A sum of squares for a compass model in a field on an infinite sawtooth chain

Each site has a spin ½ with Pauli matrices X, Y, Z, and a string is a product of these. H is the sum of h over all shifts of the site numbers by multiples of 2. Enclose the ground-state energy per cell, e₀, for
  (a) h = −Y₁Y₂ + 3X₁X₃ + 3Z₂Z₃ − Y₁ − 2Y₂
  (b) h = −2X₁X₂ − Y₁Y₃ − Z₂Z₃ − Y₁ − 2Y₂
  (c) h = −Z₁Z₂ − X₁X₃ − Y₂Y₃ − X₁ − X₂

Bounds are rounded outwards (lower ones down, upper ones up). Unless stated otherwise, percentages come from the rounded numbers as printed.

(a) Giving each term its own lowest eigenvalue, e₀ ≥ −10. The aim is to write the energy as a constant plus squares A†A, whose means cannot be negative. H is unchanged by shifts. Average the ground state over them, and write ≃ between operators that then have equal means. In A†A, two strings with real coefficients leave a cross term only if they commute, and a relative factor i reverses that. Take
  A₁ = 10 + 5X₁X₃ + 5Z₂Z₃ − 3Y₃Y₄ + 4X₃X₅ − 2Y₃
    A₁² = 179 + 100X₁X₃ + 100Z₂Z₃ − 60Y₃Y₄ + 80X₃X₅ − 40Y₃ + 40X₁X₅ + 12Y₄ ≃ 179 + 180X₁X₃ + 100Z₂Z₃ − 60Y₁Y₂ − 40Y₁ + 40X₁X₅ + 12Y₂
  A₂ = 4X₁X₃ − 5X₃X₅ + 2iX₃Z₅ + 2iX₃Z₄Y₅
    A₂†A₂ = 49 − 40X₁X₅ − 20Y₅ + 20Z₄Z₅ ≃ 49 − 40X₁X₅ − 20Y₁ + 20Z₂Z₃
  A₃ = 2 + Z₂Z₃ − 2Y₂
    A₃² = 9 + 4Z₂Z₃ − 8Y₂
Let W = A₁² + A₂†A₂ + 15A₃², and compare it with the energy term by term:
operator | coefficient in W | in 60h
Y₁Y₂ | −60 | −60
X₁X₃ | 180 | 180
Z₂Z₃ | 100 + 20 + 15·4 = 180 | 180
Y₁ | −40 − 20 = −60 | −60
Y₂ | 12 + 15·(−8) = −108 | −120
X₁X₅ | 40 − 40 = 0 | 0
1 | 179 + 49 + 15·9 = 363 | 0
So 60h ≃ W − 363 − 12Y₂. As ⟨W⟩ ≥ 0 and no string's mean exceeds 1 in size, e₀ ≥ (−363 − 12)/60 = −25/4 = −6.25.

For an upper bound, take these blocks side by side (unnormalized, with Z = 1 on ↑), repeated every four sites:
  (2 + i)|↑↑⟩ − 3|↑↓⟩ + (−1 + 3i)|↓↑⟩ − 2i|↓↓⟩ on sites 2 and 3, with ⟨Y₂⟩ = 13/14, ⟨X₃⟩ = −6/7, ⟨Y₃⟩ = 5/14, ⟨Z₂Z₃⟩ = −5/14
  (2 − i)|↑↑⟩ + 3|↑↓⟩ + (1 + 3i)|↓↑⟩ + 2i|↓↓⟩ on sites 4 and 5, with ⟨Y₄⟩ = 13/14, ⟨X₅⟩ = 6/7, ⟨Y₅⟩ = 5/14, ⟨Z₄Z₅⟩ = −5/14
A term's mean is the product of its parts' means in the blocks. The terms of h and of its shift by 2 give e₀ ≤ [−(5/14)·(13/14) + 3·(6/7)·(−6/7) + 3·(−5/14) − 5/14 − 2·(13/14) − (5/14)·(13/14) + 3·(−6/7)·(6/7) + 3·(−5/14) − 5/14 − 2·(13/14)]/2 = −163/28 ≤ −5.8214.

Hence −6.25 ≤ e₀ ≤ −5.8214, a gap of 7.4% of the trial energy's depth below the spectrum's mean (at 0). A ring of 12 sites gives −5.903 (uncertified). Of the unrounded lower bound's slack in that ring, in shares rounded to add up, the squares in turn hold 61%, 27%, 8%, and the leftover terms 4%.

(b) Term by term, e₀ ≥ −7. Average as before. Take
  A₁ = 9 − 4X₁X₂ − 2Z₂Z₃ − 8Y₂
    A₁² = 165 − 72X₁X₂ − 36Z₂Z₃ − 144Y₂
  A₂ = 6 − 2Y₁Y₃ − Z₂Z₃ − 2X₃X₄ − 3Y₃
    A₂² = 54 − 24Y₁Y₃ − 12Z₂Z₃ − 24X₃X₄ − 36Y₃ + 12Y₁ ≃ 54 − 24Y₁Y₃ − 12Z₂Z₃ − 24X₁X₂ − 24Y₁
Let W = A₁² + 3A₂²:
operator | in W | in 72h
X₁X₂ | −72 + 3·(−24) = −144 | −144
Y₁Y₃ | 3·(−24) = −72 | −72
Z₂Z₃ | −36 + 3·(−12) = −72 | −72
Y₁ | 3·(−24) = −72 | −72
Y₂ | −144 | −144
1 | 165 + 3·54 = 327 | 0
So 72h ≃ W − 327. As ⟨W⟩ ≥ 0, e₀ ≥ −109/24 ≥ −4.5417.

For an upper bound, start from the state with Y₁ = Y₂ = 1, repeated every two sites. With c = cos θ and s = sin θ, U = exp(iθG/2) has U†PU = cP + i·sPG if P anticommutes with G. Apply U, with all its repeats, in turn for
  G = Z₁X₂, c₁ = 12/13, s₁ = 5/13
  G = X₂Z₃, c₂ = 40/41, s₂ = −9/41
Only products of the fixed strings have nonzero means in the starting state, so ⟨X₁X₂⟩ = s₁c₂ = 200/533, ⟨Y₁Y₃⟩ = c₁²c₂² = 230400/284089, ⟨Z₂Z₃⟩ = −c₁s₂ = 108/533, ⟨Y₁⟩ = ⟨Y₂⟩ = c₁c₂ = 480/533. This gives ⟨h⟩ = −2·(200/533) − 230400/284089 − 108/533 − 480/533 − 2·(480/533) ≤ −4.4657.

Hence −4.5417 ≤ e₀ ≤ −4.4657, a gap of 1.7% of the trial energy's depth below the spectrum's mean (at 0). A ring of 12 sites gives −4.479. The squares hold 20%, 80%.

(c) Term by term, e₀ ≥ −5. Average as before. Take
  A₁ = 6 − 2Z₁Z₂ − 2Y₂Y₃ − 5X₂
    A₁² = 69 − 24Z₁Z₂ − 24Y₂Y₃ − 60X₂
  A₂ = 2Y₂ − 9Y₃ − 5iZ₃ − 3iX₁Z₃ + 2iX₃Z₄
    A₂†A₂ = 123 − 36Y₂Y₃ − 90X₃ − 54X₁X₃ − 36Z₃Z₄ + 30X₁ ≃ 123 − 36Y₂Y₃ − 60X₁ − 54X₁X₃ − 36Z₁Z₂
Let W = A₁² + A₂†A₂:
operator | in W | in 60h
Z₁Z₂ | −24 − 36 = −60 | −60
X₁X₃ | −54 | −60
Y₂Y₃ | −24 − 36 = −60 | −60
X₁ | −60 | −60
X₂ | −60 | −60
1 | 69 + 123 = 192 | 0
So 60h ≃ W − 192 − 6X₁X₃. Thus e₀ ≥ (−192 − 6)/60 = −33/10 = −3.3.

For an upper bound, start from the state with X₁ = X₂ = 1, repeated every two sites. Apply U, with all its repeats, in turn for
  G = Y₂Z₃, c₁ = 24/25, s₁ = −7/25
  G = Y₁Z₂, c₂ = 40/41, s₂ = 9/41
Then ⟨Z₁Z₂⟩ = c₁s₂ = 216/1025, ⟨X₁X₃⟩ = c₁²c₂² = 36864/42025, ⟨Y₂Y₃⟩ = −s₁c₂ = 56/205, ⟨X₁⟩ = ⟨X₂⟩ = c₁c₂ = 192/205. This gives ⟨h⟩ = −216/1025 − 36864/42025 − 56/205 − 192/205 − 192/205 ≤ −3.2342.

Hence −3.3 ≤ e₀ ≤ −3.2342, a gap of 2.0% of the trial energy's depth below the spectrum's mean (at 0). A ring of 12 sites gives −3.243. The squares hold 35%, 46%, and the leftover terms 19%.